The order of the low levels of He₆¹⁰⁺ (line, R = 1.25 bohr)

Two electrons move in the continuum around fixed nuclei: He(1), He(2), He(3), He(4), He(5) and He(6) lie on a line in that order, with spacing R, where R = 1.25. In atomic units Ĥ = h₁ + h₂ + 1/r₁₂, with h = −∇²/2 − 2/r_He(1) − 2/r_He(2) − 2/r_He(3) − 2/r_He(4) − 2/r_He(5) − 2/r_He(6). Energies omit the nuclear repulsion, 5·4/1.25 + 4·4/2.5 + 3·4/3.75 + 2·4/5 + 4/6.25 = 27.84. The point group is D∞h, of whose rotations about the z axis only multiples of 45° are used to sort the states. Levels are numbered 1¹Σg⁺, 2¹Σg⁺, … in each sector. How much of their order can be proved?

Bounds are rounded outwards (lower ones down, upper ones up). Gaps come from the printed numbers.

The states of h below −2.95 are counted by the eigenvalues above 1 of its Birman–Schwinger kernel. Expanding that in 3036 Sturmians, with a bound on the rest, shows that eigenvalue number 25 is at most 0.994, so there are only 24: 6×σg + 4×σu + 3×πu + 2×πg + δg + δu. Gaussian orbitals |i⟩ approximate those, and πu + πg + σu + 2×σg more allow for correlation. Bounds on their residuals prove h ≥ Σ eᵢ|i⟩⟨i| − 2.95(1 − P), where P projects on all 31. These are the main ones used below, with their radius about the centre of charge, their mean inverse distance from each kind of centre (which shows where they sit) and their e:

orbital | √⟨r²⟩ | ⟨1/r_He(1)⟩ | ⟨1/r_He(2)⟩ | ⟨1/r_He(3)⟩ | e
1σg | 1.12 | 0.35 | 0.69 | 1.40 | −7.713
1σu | 1.71 | 0.45 | 1.00 | 0.94 | −7.198
2σg | 2.09 | 0.59 | 1.04 | 0.72 | −6.639
2σu | 2.13 | 0.66 | 0.73 | 0.99 | −6.083
3σg | 2.9 | 1.01 | 0.65 | 0.48 | −5.245

Without repulsion a configuration has its bare energy, the sum of its e. A state with an electron outside P is only known to lie above −7.713 − 2.95 = −10.663, a ceiling on every bound from these orbitals. Bazley's projection restores part of the repulsion: by Cauchy–Schwarz, 1/r₁₂ is at least the operator that is (Q r₁₂ Q)⁻¹ on a set Q of configurations and 0 elsewhere, so that replacement lowers every level. Here Q holds all 961 products, and the true Ĥ in the same space gives upper bounds (80 s). Each gap is relative to the level's distance below the one-electron ion at −7.690.

level | leading configuration (uncertified) | its bare energy | lower | upper | gap
1¹Σg⁺ | (1σg)² 83% | −7.713 − 7.713 = −15.426 | −14.633 | −14.567 | 0.96%
1³Σu⁺ | 1σg 1σu 96% | −7.713 − 7.198 = −14.911 | −14.436 | −14.401 | 0.52%
1¹Σu⁺ | 1σg 1σu 85% | −7.713 − 7.198 = −14.911 | −14.092 | −14.023 | 1.1%
1³Σg⁺ | 1σg 2σg 97% | −7.713 − 6.639 = −14.352 | −13.865 | −13.827 | 0.62%
2¹Σg⁺ | (1σu)² 48% | −7.198 − 7.198 = −14.396 | −13.817 | −13.748 | 1.1%
3¹Σg⁺ | 1σg 2σg 56% | −7.713 − 6.639 = −14.352 | −13.545 | −13.462 | 1.4%
2³Σu⁺ | 1σu 2σg 88% | −7.198 − 6.639 = −13.837 | −13.417 | −13.387 | 0.53%
3³Σu⁺ | 1σg 2σu 90% | −7.713 − 6.083 = −13.796 | −13.245 | −13.191 | 0.98%
2¹Σu⁺ | 1σu 2σg 48% | −7.198 − 6.639 = −13.837 | −13.234 | −13.150 | 1.5%
3¹Σu⁺ | 1σg 2σu 41% | −7.713 − 6.083 = −13.796 | −12.875 | −12.777 | 1.9%
4¹Σg⁺ | (2σg)² 54% | −6.639 − 6.639 = −13.278 | −12.817 | −12.753 | 1.3%
2³Σg⁺ | 1σu 2σu 95% | −7.198 − 6.083 = −13.281 | −12.796 | −12.750 | 0.91%
3³Σg⁺ | 1σg 3σg 96% | −7.713 − 5.245 = −12.958 | −12.550 | −12.512 | 0.79%
5¹Σg⁺ | 1σg 3σg 74% | −7.713 − 5.245 = −12.958 | −12.522 | −12.451 | 1.5%

The same calculation puts every other level at −12.371 or above, so exactly 8·1 + 6·3 = 26 states lie lower, counting each level's spin and spatial degeneracy. The proved order is 1¹Σg⁺ < 1³Σu⁺ < 1¹Σu⁺ < 1³Σg⁺ < 2¹Σg⁺ < 3¹Σg⁺ < 2³Σu⁺ < {3³Σu⁺, 2¹Σu⁺} < {3¹Σu⁺, 4¹Σg⁺, 2³Σg⁺} < {3³Σg⁺, 5¹Σg⁺}, with overlapping enclosures in braces.

Separate Temple–Lehmann bounds with correlated Gaussians narrow 1¹Σg⁺ to [−14.571525, −14.570801], 1³Σu⁺ to [−14.402197, −14.401770] and 1¹Σu⁺ to [−14.029437, −14.028440].

Where one configuration makes up at least half of both a triplet and a singlet of the same symmetry, the best of these enclosures test Hund's rule. The means are those of the pure configuration in each spin:

configuration | levels | ⟨r₁₂⟩ | ⟨1/r₁₂⟩ | singlet − triplet | lower level
1σg 1σu | 1³Σu⁺, 1¹Σu⁺ | 2.30, 1.35 | 0.511, 1.04 | [0.372333, 0.373757] | triplet
1σg 2σg | 1³Σg⁺, 3¹Σg⁺ | 2.23, 2.04 | 0.523, 0.801 | [0.282, 0.403] | triplet
1σg 3σg | 3³Σg⁺, 5¹Σg⁺ | 2.84, 2.81 | 0.437, 0.515 | [−0.010, 0.099] | undecided